Contact forces on a line: energy bounds for AABBC with masses 2 : 4 : 3

Particles on a continuous line, at zero total momentum, have H = Σpᵢ²/2mᵢ − Σgᵢⱼ δ(xᵢ − xⱼ), with ħ = 1, masses m_A = 2, m_B = 4 and m_C = 3, and couplings g_AA = 0, g_AB = 2, g_AC = 1, g_BB = 1 and g_BC = 4. Like particles are bosons. Bound the bottom E of the spectrum of AABBC, and test its stability.

Bounds given as decimals are rounded outwards (lower ones down, upper ones up), and decimal values of ε down. Percentages come from the printed numbers.

Pairs. If the kinetic energy is shared out as Σaᵢⱼpᵢⱼ², with pᵢⱼ conjugate to xᵢ − xⱼ, each attractive pair contributes at least −g²/4a. With μ the reduced mass, the naive a = 1/(8μ) drops the pairs' overall motion, and Hall and Post's a = (mᵢ + mⱼ)/(2μΣm) does not. Their optimized version also mixes spectators' momenta into each pᵢⱼ (particles are numbered alphabetically). Percentages are gaps to the best upper bound, relative to its size.
The attractive pairs AB, AC, BB and BC get a = (3/32, 5/48, 1/16, 7/96) and E ≥ 4 × (−32/3) + 2 × (−12/5) − 4 + 2 × (−384/7) ≥ −161.19 (162%), or a = (3/20, 5/36, 2/15, 49/360) and E ≥ 4 × (−20/3) + 2 × (−9/5) − 15/8 + 2 × (−1440/49) ≥ −90.92 (48%). With p₁₃ = (p₁ − p₃)/2 − (2/7)p₂ − (22/91)p₄ − (107/364)p₅, p₁₅ = (p₁ − p₅)/2 − (9/34)p₂ − (3/11)(p₃ + p₄), p₃₄ = (p₃ − p₄)/2 and p₃₅ = (p₃ − p₅)/2 + (1/32)(p₁ + p₂) − (7/80)p₄, the shares can be a = (0.16232, 0.084753, 0.056834, 0.21709), rounded down, and E ≥ −71.80 (17%).

Orderings. Cut space into the orderings of the particles, and split each contact's g into shares y and y′ for the two orderings that meet there. In one ordering, give the particles numbers u that step up by y from left to right. Completing the squares |∂ᵢΨ + 2mᵢuᵢΨ|², with Σmu shifted to 0, absorbs those shares and leaves the energy ε = −2[Σmu² − (Σmu)²/Σm], so E ≥ min ε. One choice is y = g/2. Another is Barta's, 2mᵢuᵢ = −∂ᵢ ln ψ for ψ = exp(−Σκᵢⱼ|xᵢ − xⱼ|) with κ = μg, and then ε is ψ's local energy. Mirror images are counted together.
Here κ = 0 (AA), 8/3 (AB), 6/5 (AC), 2 (BB) and 48/7 (BC).
ordering | ε for y = g/2 | 2mu from ψ | its ε
AABBC | −652/15 | −98/15, −98/15, −74/21, 10/21, 564/35 | −66.21
AABCB | −584/5 | −98/15, −98/15, −74/21, 12/5, 298/21 | −49.03
AACBB | −748/15 | −98/15, −98/15, −396/35, 214/21, 298/21 | −80.83
ABABC | −248/3 | −98/15, −62/7, −6/5, 10/21, 564/35 | −64.15
ABACB | −1108/15 | −98/15, −62/7, −6/5, 12/5, 298/21 | −46.97
ABBAC | −141/5 | −98/15, −62/7, −34/7, 62/15, 564/35 | −70.98
ABBCA | −276/5 | −98/15, −62/7, −34/7, 96/7, 98/15 | −65.45
ABCAB | −1207/15 | −98/15, −62/7, 0, 6/5, 298/21 | −46.01
ABCBA | −136 | −98/15, −62/7, 0, 62/7, 98/15 | −40.96
ACABB | −388/15 | −98/15, −96/7, −62/15, 214/21, 298/21 | −84.45
ACBAB | −1273/15 | −98/15, −96/7, 34/7, 6/5, 298/21 | −70.50
BAABC | −296/5 | −298/21, −6/5, −6/5, 10/21, 564/35 | −69.20
BAACB | −52 | −298/21, −6/5, −6/5, 12/5, 298/21 | −52.03
BABAC | −778/15 | −298/21, −6/5, −34/7, 62/15, 564/35 | −76.03
BACAB | −38 | −298/21, −6/5, 0, 6/5, 298/21 | −51.07
BBAAC | −268/15 | −298/21, −214/21, 62/15, 62/15, 564/35 | −89.98
Halving is limited by ABCBA, where u = (0, 1, 3, 5, 6) and E ≥ −2[203 − 45²/15] = −136 (121%). Barta's choice is limited by BBAAC, and gives E ≥ −89.98 (46%).

Best shares. Maximizing min ε, with y + y′ ≥ g at each contact, is a convex problem, whose solution is rounded here. The last column compares its multipliers with the orderings' probabilities in the best one-term trial state, each rounded so that they add up to 1.
ordering | y | ε | probability
AABBC | 0, 1.13, 0.5, 2.55 | −62.17 | 0.090 / 0.091
AABCB | 0, 0.93, 1.33, 1.45 | −62.07 | 0.088 / 0.091
AACBB | 0, −0.11, 2.67, 0.5 | −62.00 | 0.080 / 0.067
ABABC | 0.64, 0.87, 0.45, 2.35 | −62.02 | 0.071 / 0.074
ABACB | 0.51, 1.07, 0.64, 1.65 | −61.79 | 0.066 / 0.074
ABBAC | 0.78, 0.5, 1.55, 1.36 | −61.93 | 0.064 / 0.063
ABBCA | 0.79, 0.5, 2.62, −0.36 | −62.17 | 0.134 / 0.135
ABCAB | 0.45, 1.61, 0.36, 1.4 | −61.97 | 0.070 / 0.079
ABCBA | 0.6, 1.38, 1.38, 0.6 | −61.84 | 0.069 / 0.084
ACABB | −0.34, 1.11, 1.84, 0.5 | −61.94 | 0.054 / 0.044
ACBAB | −0.34, 2.39, 0.16, 1.21 | −62.22 | 0.070 / 0.063
BAABC | 1.36, 0, 0.63, 2.2 | −61.89 | 0.036 / 0.034
BAACB | 1.49, 0, 0.6, 1.8 | −62.06 | 0.033 / 0.034
BABAC | 1.22, 0.11, 1.37, 1.34 | −61.99 | 0.033 / 0.029
BACAB | 1.55, 0.4, 0.4, 1.55 | −62.12 | 0.017 / 0.018
BBAAC | 0.5, 1.89, 0, 1.34 | −62.17 | 0.025 / 0.020
So E ≥ −62.22, and with six decimals in y, E ≥ −62.03 (0.71%, 0.1 s).

Upper bounds. The state exp(−Σ c × gap between neighbours) is continuous if each rate c depends only on the two groups that the gap separates, and an ordering then has weight Π1/c, as does its mirror image.
Barta's ψ has c = 98/15 (A|ABBC), 298/21 (B|AABC), 564/35 (C|AABB), 196/15 (AA|BBC), 1616/105 (AB|ABC), 2126/105 (AC|ABB), 512/21 (BB|AAC) and 1742/105 (BC|AAB), and the weighted mean of its unrounded ε gives E ≤ −60.92. Rates (7, 15, 15, 13, 16, 20, 23, 17) give −61.26, and a sum of six such terms gives −61.59 (6.5 s).

Result. The same method bounds the fragments, whose energies are the break-up thresholds. For the whole cluster, −62.03 ≤ E ≤ −61.59. The thresholds obey E(ABBC) ≥ −48.11, E(BBC) + E(AA) ≥ −34.68, E(AABC) ≥ −25.02 and E(ABC) + E(AB) ≥ −21.95, and the rest are no lower than the last, so AABBC is stable by at least 13.